Uncertainty principles compared for a quadratic-plus-cubic potential in two dimensions

(a) A particle in two dimensions has H = −∇² + V with V = 2r³ + r²/4 (ħ²/2m = 1). E₀ is its lowest energy. Find which inequalities for the kinetic energy T bound E₀, and how well.
(b) E₀ is its lowest energy with angular momentum ℓ = 1. The rest is as in (a).
(c) E₀ is its lowest energy with angular momentum ℓ = 2. The rest is as in (a).

Bounds are rounded outwards (lower ones down, upper ones up). Gaps and percentages come from the rounded numbers as printed.

(a) The ground state has no node, so work among radial states. Here ∇²ψ = ψ″ + ψ′/r, with weight r.

The radial field r^q has divergence (q + 1)r^(q − 1), so Cauchy–Schwarz gives 4T⟨r^(2q)⟩ ≥ (q + 1)²⟨r^(q − 1)⟩². The power means ⟨r^k⟩^(1/k) grow with k.

Hardy, q = −1. T ≥ 0, so H ≥ U = 2r³ + r²/4, and
  U = 2r³ + r²/4 ≥ 0
gives E₀ ≥ 0.

Coulomb, q = 0. With s = 1/⟨1/r⟩, T ≥ 1/(4s²), while ⟨r³⟩ ≥ s³ and ⟨r²⟩ ≥ s². So ⟨H⟩ ≥ F = 2s³ + s²/4 + 1/(4s²), and
  s²(F − 6/5) = 2s⁵ + s⁴/4 − 6s²/5 + 1/4 = (s − 3/5)²(2s³ + 53s²/20 + 123s/50 + 10713/18500) + (81/370)(s − 98/225)² ≥ 0
gives E₀ ≥ 6/5 = 1.2.

Heisenberg, q = 1. With s = √⟨r²⟩, T ≥ 1/s², while ⟨r³⟩ ≥ s³ and ⟨r²⟩ = s². So ⟨H⟩ ≥ F = 2s³ + s²/4 + 1/s², and
  s²(F − 68/25) = 2s⁵ + s⁴/4 − 68s²/25 + 1 = (s − 4/5)²(2s³ + 69s²/20 + 106s/25 + 107/125) + (s − 84/125)² + 9/15625 ≥ 0
gives E₀ ≥ 68/25 = 2.72.

Upper bound. The mean energy of any trial state is at least E₀. The state ψ = e^(−a²r²/2) has ⟨rⁿ⁺²⟩/⟨rⁿ⟩ = (n + 2)/(2a²) and ⟨r⟩ = √π/(2a), and kinetic energy a². So ⟨H⟩ = a² + 3√π/(2a³) + 1/(4a²), which has a minimum near a = 1.34, and a = 4/3 gives E₀ ≤ 16/9 + 81√π/128 + 9/64 < 3.041.

So 2.720 ≤ E₀ ≤ 3.041, a gap of 11% of the zero-point energy. Numerically (uncertified) E₀ ≈ 3.0292. On the same scale the lower bounds 0.000, 1.200 and 2.720 miss it by 100%, 60% and 10%, and the upper by 0.39%.

(b) Writing ψ = re^(iθ)f(r) makes f a radial function in 4 dimensions, with ∇²f = f″ + 3f′/r and weight r³.

The radial field r^q has divergence (q + 3)r^(q − 1), so Cauchy–Schwarz gives 4T⟨r^(2q)⟩ ≥ (q + 3)²⟨r^(q − 1)⟩².

Hardy, q = −1. T ≥ ⟨1/r²⟩, so H ≥ U = 2r³ + r²/4 + 1/r², and
  r²(U − 68/25) = 2r⁵ + r⁴/4 − 68r²/25 + 1 = (r − 4/5)²(2r³ + 69r²/20 + 106r/25 + 107/125) + (r − 84/125)² + 9/15625 ≥ 0
gives E₀ ≥ 68/25 = 2.72.

Coulomb, q = 0. With s = 1/⟨1/r⟩, T ≥ 9/(4s²), while ⟨r³⟩ ≥ s³ and ⟨r²⟩ ≥ s². So ⟨H⟩ ≥ F = 2s³ + s²/4 + 9/(4s²), and
  s²(F − 13/3) = 2s⁵ + s⁴/4 − 13s²/3 + 9/4 = (s − 9/10)²(2s³ + 77s²/20 + 531s/100 + 6637/6000) + (s − 231/200)² + 999/50000 ≥ 0
gives E₀ ≥ 13/3 > 4.333.

Heisenberg, q = 1. With s = √⟨r²⟩, T ≥ 4/s², while ⟨r³⟩ ≥ s³ and ⟨r²⟩ = s². So ⟨H⟩ ≥ F = 2s³ + s²/4 + 4/s², and
  s²(F − 49/8) = 2s⁵ + s⁴/4 − 49s²/8 + 4 = s(s − 21/20)²(2s² + 89s/20 + 357/50) + (31703/8000)(s − 1)² + 539s/10000 + 297/8000 ≥ 0
gives E₀ ≥ 49/8 = 6.125.

Upper bound. The state f = e^(−a²r²/2) has ⟨rⁿ⁺²⟩/⟨rⁿ⟩ = (n + 4)/(2a²) and ⟨r⟩ = 3√π/(4a), and kinetic energy 2a². So ⟨H⟩ = 2a² + 15√π/(4a³) + 1/(2a²), which has a minimum near a = 1.40, and a = 7/5 gives E₀ ≤ 98/25 + 1875√π/1372 + 25/98 < 6.598.

So 6.125 ≤ E₀ ≤ 6.598, a gap of 7.2% of the height above the bottom of the well. Numerically (uncertified) E₀ ≈ 6.5814. On the same scale the lower bounds 2.720, 4.333 and 6.125 miss it by 59%, 34% and 6.9%, and the upper by 0.25%.

(c) Writing ψ = r²e^(2iθ)f(r) makes f a radial function in 6 dimensions, with ∇²f = f″ + 5f′/r and weight r⁵.

The radial field r^q has divergence (q + 5)r^(q − 1), so Cauchy–Schwarz gives 4T⟨r^(2q)⟩ ≥ (q + 5)²⟨r^(q − 1)⟩².

Hardy, q = −1. T ≥ 4⟨1/r²⟩, so H ≥ U = 2r³ + r²/4 + 4/r², and
  r²(U − 49/8) = 2r⁵ + r⁴/4 − 49r²/8 + 4 = r(r − 21/20)²(2r² + 89r/20 + 357/50) + (31703/8000)(r − 1)² + 539r/10000 + 297/8000 ≥ 0
gives E₀ ≥ 49/8 = 6.125.

Coulomb, q = 0. With s = 1/⟨1/r⟩, T ≥ 25/(4s²), while ⟨r³⟩ ≥ s³ and ⟨r²⟩ ≥ s². So ⟨H⟩ ≥ F = 2s³ + s²/4 + 25/(4s²), and
  s²(F − 8) = 2s⁵ + s⁴/4 − 8s² + 25/4 = s(s − 7/6)²(2s² + 59s/12 + 35/4) + (2473/432)(s − 5145/4946)² + 26375/474816 ≥ 0
gives E₀ ≥ 8.

Heisenberg, q = 1. With s = √⟨r²⟩, T ≥ 9/s², while ⟨r³⟩ ≥ s³ and ⟨r²⟩ = s². So ⟨H⟩ ≥ F = 2s³ + s²/4 + 9/s², and
  s²(F − 10) = 2s⁵ + s⁴/4 − 10s² + 9 = s(s − 5/4)²(2s² + 21s/4 + 10) + (435/64)(s − 100/87)² + 7/348 ≥ 0
gives E₀ ≥ 10.

Upper bound. The state f = e^(−a²r²/2) has ⟨rⁿ⁺²⟩/⟨rⁿ⟩ = (n + 6)/(2a²) and ⟨r⟩ = 15√π/(16a), and kinetic energy 3a². So ⟨H⟩ = 3a² + 105√π/(16a³) + 3/(4a²), which has a minimum near a = 1.44, and a = 17/12 gives E₀ ≤ 289/48 + 11340√π/4913 + 108/289 < 10.486.

So 10.000 ≤ E₀ ≤ 10.486, a gap of 4.6% of the height above the bottom of the well. Numerically (uncertified) E₀ ≈ 10.4587. On the same scale the lower bounds 6.125, 8.000 and 10.000 miss it by 41%, 24% and 4.4%, and the upper by 0.26%.